²⁶Na in the d5/2–s1/2 shell model with a Gaussian force, spin 2

²⁶Na is modelled as three protons and seven neutrons outside an inert ¹⁶O core, in the finite basis of the orbits 0d5/2 and 1s1/2 at ε = 0 and 0.9 MeV. They interact only through the force v exp(−r₁₂²/(0.6 b)²), for oscillator orbitals of length b, with v = −60, −60, 12 and 12 MeV in triplet-even, singlet-even, triplet-odd and singlet-odd states. Bound E, the lowest of the 14 levels with spin I = 2.

Bounds are rounded outwards (lower ones down, upper ones up). Gaps come from the printed numbers.

Diagonal elements of the interaction V, in MeV:
d5/2–d5/2, J = 0…5: −1.99, −1.05, −0.47, −0.71, −0.23, −1.36
d5/2–s1/2, J = 2, 3: −0.43, −1.19 (T = 0) and −0.68, 0.09 (T = 1)
s1/2–s1/2, J = 0, 1: −1.68, −1.68
Between J = 0 pairs in d5/2, s1/2, V ≈ [−1.99, −0.66; −0.66, −1.68].

Average over all determinants of protons (d5/2)³, neutrons (d5/2)⁶ (s1/2)¹. Pair counts times means of the unrounded V, isospin 0 then 1, are 10.5·(−1.101) + 25.5·(−0.426) for d5/2–d5/2 and 1.5·(−0.873) + 7.5·(−0.234) for d5/2–s1/2. With Σε = 0.9, this centroid, taken without regard to spin, is −24.59.

H is the sum over 45 pairs of V + (ε₁ + ε₂)/9, whose lowest eigenvalues, with their (J, T), are at least −2.447 (0, 1), −1.770 (1, 0), −1.532 (3, 0) and −1.363 (5, 0). So E ≥ 45·(−2.447) ≥ −110.12. By Yang's bound one pair state holds at most 10·8/(2·16) = 5/2 pairs, so filling the multiplets gives E ≥ (15/2)·(−2.447) + (15/2)·(−1.770) + (35/2)·(−1.532) + (25/2)·(−1.363) ≥ −75.48.

Minimizing ⟨H⟩ over two-body density matrices that obey necessary conditions gives a lower bound. Coupled to good angular momentum, the matrix has 16 entries, with ⟨I²⟩ = 6 (which fixes the spin only on average) and ⟨T²⟩ ≥ 6. D, Q and G require ⟨O†O⟩ ≥ 0 for O = aa, a†a† and a†a, and T1 and T2 require ⟨O†O + OO†⟩ ≥ 0 for a†a†a† and a†a†a, in blocks labelled by the rank and isospin of O. Where a row's optimum clearly violates a block not yet imposed, one is named. The last row gives up isospin averaging, to fix exactly Z = 3 valence protons.
conditions | blocks, largest size | E ≥ | gap | violated eigenvalue | time
D | 8, 2 | −88.96 | 5449% | G(1, 0): −11 | 10 ms
DQ | 16, 2 | −42.28 | 1425% | G(1, 0): −2.0 | 20 ms
DG | 20, 3 | −32.97 | 622% | Q(3, 0): −0.25 | 30 ms
DQG | 28, 3 | −29.73 | 343% | T2(5/2, 1/2): −0.18 | 30 ms
+T1 | 40, 6 | −29.73 | 343% | T2(5/2, 1/2): −0.18 | 50 ms
+T2 | 55, 18 | −28.44 | 232% | – | 90 ms
+sharp Z | 62, 36 | −27.02 | 109% | – | 0.3 s
From above, diagonalization (51 states, 30 ms) gives −25.75. So −27.02 ≤ E ≤ −25.75 MeV, with the lower bound from the +sharp Z row, whose own certificate isn't printed. Gaps to that upper bound are shares of 1.16 MeV, the trial state's gain below the centroid.

In the trial state, the DQG certificate's squares make up its gap of 3.98 MeV (G 57%, Q 43%). Of its 12 G blocks, these matter most. Listed, from unrounded values, are the lowest eigenvalue at the DQ optimum, the MeV lost if the block is dropped, its squares' value in the trial state, and the main transitions in its leading square.
block | eigenvalue | loss | value | transitions
(3, 0) | −0.86 | 2.3 | 0.98 | 62% d5/2→d5/2, 24% s1/2→d5/2, 14% d5/2→s1/2
(1, 0) | −2.00 | 2.0 | 0.47 | 83% s1/2→s1/2, 17% d5/2→d5/2
(2, 0) | −0.86 | 0.16 | 0.27 | 59% s1/2→d5/2, 41% d5/2→s1/2
(5, 0) | −0.33 | 0.12 | 0.19 | 100% d5/2→d5/2
(1, 1) | −0.33 | 0.018 | 0.35 | 85% s1/2→s1/2, 15% d5/2→d5/2

The orbits' occupations (uncertified), and the number of pairs in the fullest J = 0 isotriplet:
optimum | d5/2 | s1/2 | pairs
DQ | 8.00 | 2.00 | 9.37
DQG | 7.88 | 2.12 | 2.93
+T1 | 7.88 | 2.12 | 2.93
+T2 | 8.55 | 1.45 | 2.56
diagonalization | 8.55 | 1.45 | 1.98

The lowest level of each of these spins, with the same H, has these two lower bounds and upper bound:
I | DQG | +T2, proton number fixed exactly | E ≤
0 | −30.01 | −26.84 | −25.38
1 | −29.92 | −27.08 | −25.53
2 | −29.73 | −27.02 | −25.75
3 | −29.44 | −26.76 | −25.98
4 | −29.01 | −26.31 | −25.65
5 | −28.38 | −25.66 | −25.11
6 | −27.60 | −24.67 | −23.76
These figures can't order I = 0, 1, 2 or 4 against I = 3. Above the I = 3 level, I = 5 lies at 0.32 to 1.65 and I = 6 lies at 1.31 to 3.00 MeV.